Exact dimer ground states of a spin-½ chain with two dimers per cell

Each cell n ∈ ℤ has spins aₙ, bₙ, cₙ and dₙ of length ½ (ħ = 1), in that order. With Tₙ = aₙ + bₙ and Uₙ = cₙ + dₙ,

H = D + λV, D = Σₙ [0.5 Tₙ² + 0.5 Uₙ²], V = Σₙ [cₙ·Tₙ₊₁ + 2 bₙ·Uₙ − bₙ₊₁·Uₙ].

Singlets on these dimers have energy 0. Bracket the range −λ₋ ≤ λ ≤ λ₊ in which no state is lower.

Bounds are rounded outwards (lower ones down, upper ones up). Percentages come from the printed bounds.

If C is a spin, or a sum of spins, outside a dimer of total spin T, and has length at most ℓ, then −r T²/2 ≤ C·T ≤ ℓ T²/2, with r = 1 for ℓ = ½ and ℓ + 1 otherwise, the triplet being the worst case. H ≥ 0 as long as each dimer's term in D pays for its terms in λV.

For λ > 0, the terms of V, grouped by dimer, obey cₙ₋₁·Tₙ ≥ −Tₙ²/2 and 2 bₙ·Uₙ − bₙ₊₁·Uₙ ≥ −(2 + 1/2) Uₙ²/2, so λ₊ ≥ 2/5. H is also the sum of the translates of

0.5 T₂² + (1/6) U₁² + (1/3) U₂² + λ[c₁·T₂ + (1/3) b₁·U₁ + (5/3) b₂·U₂ − b₂·U₁],

which on b₁…d₂ first turns negative at |λ| = 0.5549 for total spin ½, 0.6293 for 3/2 and 1.2900 for 5/2 (and no sooner for any other), so λ₊ ≥ 0.554.

Any state with ⟨λV⟩ < 0 wins once |λ| > ⟨D⟩/|⟨V⟩|. Trial states that gained little or nothing are left out. As a product state that repeats every cell, couple b₁ with d₁ to a singlet, so that ⟨b₁·d₁⟩ = −3/4; likewise c₁ with a₂. Per cell this has ⟨D⟩ = 3/2 and ⟨V⟩ = −9/4, so λ₊ ≤ 2/3. The best state of a finite run, with singlets elsewhere, gives λ₊ ≤ 0.6498 on a₁…d₂ (total spin 0), 0.6149 on a₁…b₃ (0) and 0.6081 on c₁…b₄ (0). Matrix-product states of bond dimension χ give λ₊ ≤ 1.4362/2.4199 ≤ 0.5935 (χ = 4), 1.3089/2.2707 ≤ 0.5765 (χ = 8) and 1.2771/2.2195 ≤ 0.5754 (χ = 16). The shares printed above for b₁…d₂ are rounded, so its optimized bound below is higher. Sharing each term among its copies in a cluster, equally or optimally, gives these lower bounds on λ₊:

best cluster tried of each length | equal shares | optimized | short of 0.5754 by | time
b₁…b₂ | 0.457 | 0.457 | 21% | 0.03 s
a₁…b₂ | 0.542 | 0.543 | 5.6% | 0.04 s
b₁…d₂ | 0.4219 | 0.555 | 3.5% | 0.04 s
a₁…d₂ | 0.524 | 0.556 | 3.4% | 0.07 s
b₁…b₃ | 0.457 | 0.560 | 2.7% | 0.1 s
c₁…d₃ | 0.489 | 0.5671 | 1.4% | 0.2 s
b₁…d₃ | 0.438 | 0.5683 | 1.2% | 0.7 s
a₁…d₃ | 0.533 | 0.5701 | 0.92% | 4 s

So 0.5701 ≤ λ₊ ≤ 0.5754. The lower bound comes from the row a₁…d₃, and the upper from the state with χ = 16, by separate certificates that are not printed.

For λ < 0, the terms of −V, grouped by dimer, obey −cₙ₋₁·Tₙ ≥ −(1/2) Tₙ²/2 and bₙ₊₁·Uₙ − 2 bₙ·Uₙ ≥ −(1 + 1) Uₙ²/2, so λ₋ ≥ 1/2. H is also the sum of the translates of

0.5 T₂² + (1/6) U₁² + (1/3) U₂² + λ[c₁·T₂ + 2 b₂·U₂ − b₂·U₁],

which on c₁…d₂ first turns negative at |λ| = 0.7716 for total spin 0, 0.7862 for 1, 1.0000 for 2 and 2.0000 for 3, so λ₋ ≥ 0.771.

As a product state that repeats every two cells, point a₁, b₂, c₂, d₂ up and b₁, c₁, d₁, a₂ down. Per cell this has ⟨D⟩ = 3/2 and ⟨V⟩ = 3/2, so λ₋ ≤ 1. Finite runs give λ₋ ≤ 0.9028 on a₁…b₂ (total spin 1), 0.8777 on c₁…b₃ (1), 0.8458 on a₁…b₃ (1) and 0.8408 on c₁…b₄ (1). Matrix-product states give λ₋ ≤ 1.1028/1.3464 ≤ 0.8191 (χ = 8) and 1.0538/1.2945 ≤ 0.8141 (χ = 16). Clusters give these lower bounds on λ₋:

best cluster tried of each length | equal shares | optimized | short of 0.8141 by | time
b₁…b₂ | 0.749 | 0.749 | 8.0% | 0.02 s
c₁…d₂ | 0.695 | 0.771 | 5.3% | 0.03 s
b₁…d₂ | 0.631 | 0.780 | 4.2% | 0.03 s
c₁…b₃ | 0.560 | 0.786 | 3.5% | 0.06 s
b₁…b₃ | 0.749 | 0.788 | 3.2% | 0.1 s
c₁…d₃ | 0.674 | 0.799 | 1.9% | 0.2 s
b₁…d₃ | 0.6819 | 0.801 | 1.6% | 0.8 s
a₁…d₃ | 0.675 | 0.802 | 1.5% | 4 s

So 0.802 ≤ λ₋ ≤ 0.8141. The lower bound comes from the row a₁…d₃, and the upper from the state with χ = 16, by separate certificates that are not printed.